Quantum bond vibrations in an acyclic C₁₄H₁₆²⁻ skeleton

In a Su–Schrieffer–Heeger model without Coulomb terms, 16 π electrons in all, each of spin ½, move on 14 carbon atoms, bonded along 1–2–3–4–5–6–7–8–9–10, 3–13–14, 8–11–12. The one-electron matrix h has −t on each of the 13 bonds, and each t is the coordinate of its own untruncated oscillator, with the potential (t − 1)²/κ and the quantum ω. In units of an unstrained bond's hopping, κ = 0.6 and ω = 0.2. Enclose the ground energy E, counted from the free oscillators' zero-point energy.

Bounds are rounded outwards (lower ones down, upper ones up), and both terms of a bond's energy are rounded so as to lower it. The tables' gaps come from the printed numbers.

At t = 1, det(x + h) = (x − 1)²(x + 1)²(x⁵ − x⁴ − 5x³ + 4x² + 4x − 1)(x⁵ + x⁴ − 5x³ − 4x² + 4x + 1). The occupied Hückel levels are −2.091, −1.974, −1.443, −1.000, −1.000, −0.776, −0.216, 0.216, which give −16.568. A Lewis structure that doubles 1–2, 3–4, 5–6, 7–8, 9–10, 11–12, at t = 1.6, gives E ≤ −6·2.6 = −15.6.

At any geometry the electrons' energy is at least −tr|X| + 2μ, with X = h − μ, and tr|X| ≤ tr(A + XA⁻¹X)/2 for every matrix A > 0. That is quadratic in the t's, so H lies above a set of softened harmonic oscillators. For μ = 0 and a diagonal A, each atom adds −A/2. A bond gains −ct², with c the mean of 1/A on its two atoms, and its ground energy is −c/(1 − κc) + (ω/2)(√(1 − κc) − 1).
A = 2, as in McClelland's bound, gives E ≥ −14·1 − 13(0.7143 + 0.0164) = −23.4991. Better, take A = 1.5 on the four atoms with one bond, 2 on the eight atoms with two bonds and 2.4 on the two atoms with three bonds:
four bonds of type 1–2: c = 7/12, 1 − κc = 13/20, energy −0.8975 − 0.0194
three bonds of type 2–2: c = 1/2, 1 − κc = 7/10, energy −0.7143 − 0.0164
six bonds of type 2–3: c = 11/24, 1 − κc = 29/40, energy −0.6322 − 0.0149
So E ≥ −(4·1.5 + 8·2 + 2·2.4)/2 − 4·0.9169 − 3·0.7307 − 6·0.6471 = −23.1423.

From above, relaxing the bonds to t = 1 + κp, with p the bond order, moves the levels to −2.82, −2.65, −2.00, −1.51, −1.51, −1.17, −0.28, 0.28, at an elastic cost of 3.382. From the unrounded levels, that determinant gives E ≤ −19.926, and mixing in states with one phonon and one electron–hole pair gives E ≤ −20.005 (20 ms). The unrounded levels' HOMO–LUMO gap goes from 0.560 to 0.885. The tables give upper minus lower bound relative to the upper bound's gain over Hückel, here 3.437. The choice A = |X|, with μ at the Fermi level, makes the inequality exact at one geometry. At the relaxed one its diagonal is 1.44, 1.90, 2.08, 1.79, 1.82, 1.82, 1.79, 2.08, 1.90, 1.44, 1.90, 1.44, 1.90, 1.44. The first two rows are worked above, and each later bound is a separate certificate with a full matrix A.
A | E ≥ | gap
a number | −23.4991 | 102%
by number of bonds | −23.1423 | 91%
|X| with every t ≈ 1.38 | −20.608 | 18%
|X| at the relaxed geometry | −20.320 | 9.2%
optimized (20 ms) | −20.300 | 8.6%

At the relaxed geometry the comparison potential touches the true one and is convex, so for classical nuclei that geometry is the global minimum (to 10⁻⁶ in energy). The optimized A leaves frequencies of 0.61, 0.64, 0.65, 0.65, 0.66, 0.68, 0.72, 0.75, 0.79, 0.79, 0.81, 0.84, 0.84 times ω. Against the determinant it loses 0.374, 4.3% of that in the potential's minimum and 95.7% in zero-point energy, while the phonon admixture gains 0.079. Uncertified:
bonds | Hückel p | relaxed t | mean t in the lower bound
1–2, 9–10, 11–12, 13–14 | 0.83 | 1.51 | 1.50
2–3, 3–13, 8–9, 8–11 | 0.50 | 1.29 | 1.28
3–4, 7–8 | 0.51 | 1.30 | 1.30
4–5, 6–7 | 0.72 | 1.45 | 1.42
5–6 | 0.53 | 1.29 | 1.30

one change | range of relaxed t | E ≥, relaxed A | E ≥, optimized A | E ≤ | gap
ω = 0.03 | as above | −19.986 | −19.985 | −19.939 | 1.4%
ω = 0.3 | as above | −20.517 | −20.476 | −20.037 | 13%
ω = 0.5 | as above | −20.910 | −20.811 | −20.094 | 20%
ω = 1 | as above | −21.893 | −21.581 | −20.203 | 38%
κ = 0.1 | 1.05 to 1.08 | −17.202 | −17.201 | −17.141 | 10%
κ = 0.2 | 1.10 to 1.17 | −17.831 | −17.827 | −17.714 | 9.9%
κ = 0.3 | 1.15 to 1.25 | −18.456 | −18.450 | −18.286 | 9.5%
κ = 1.2 | 1.51 to 2.04 | unstable | −23.970 | −23.451 | 7.5%
κ = 1.5 | 1.61 to 2.31 | unstable | −25.805 | −25.181 | 7.2%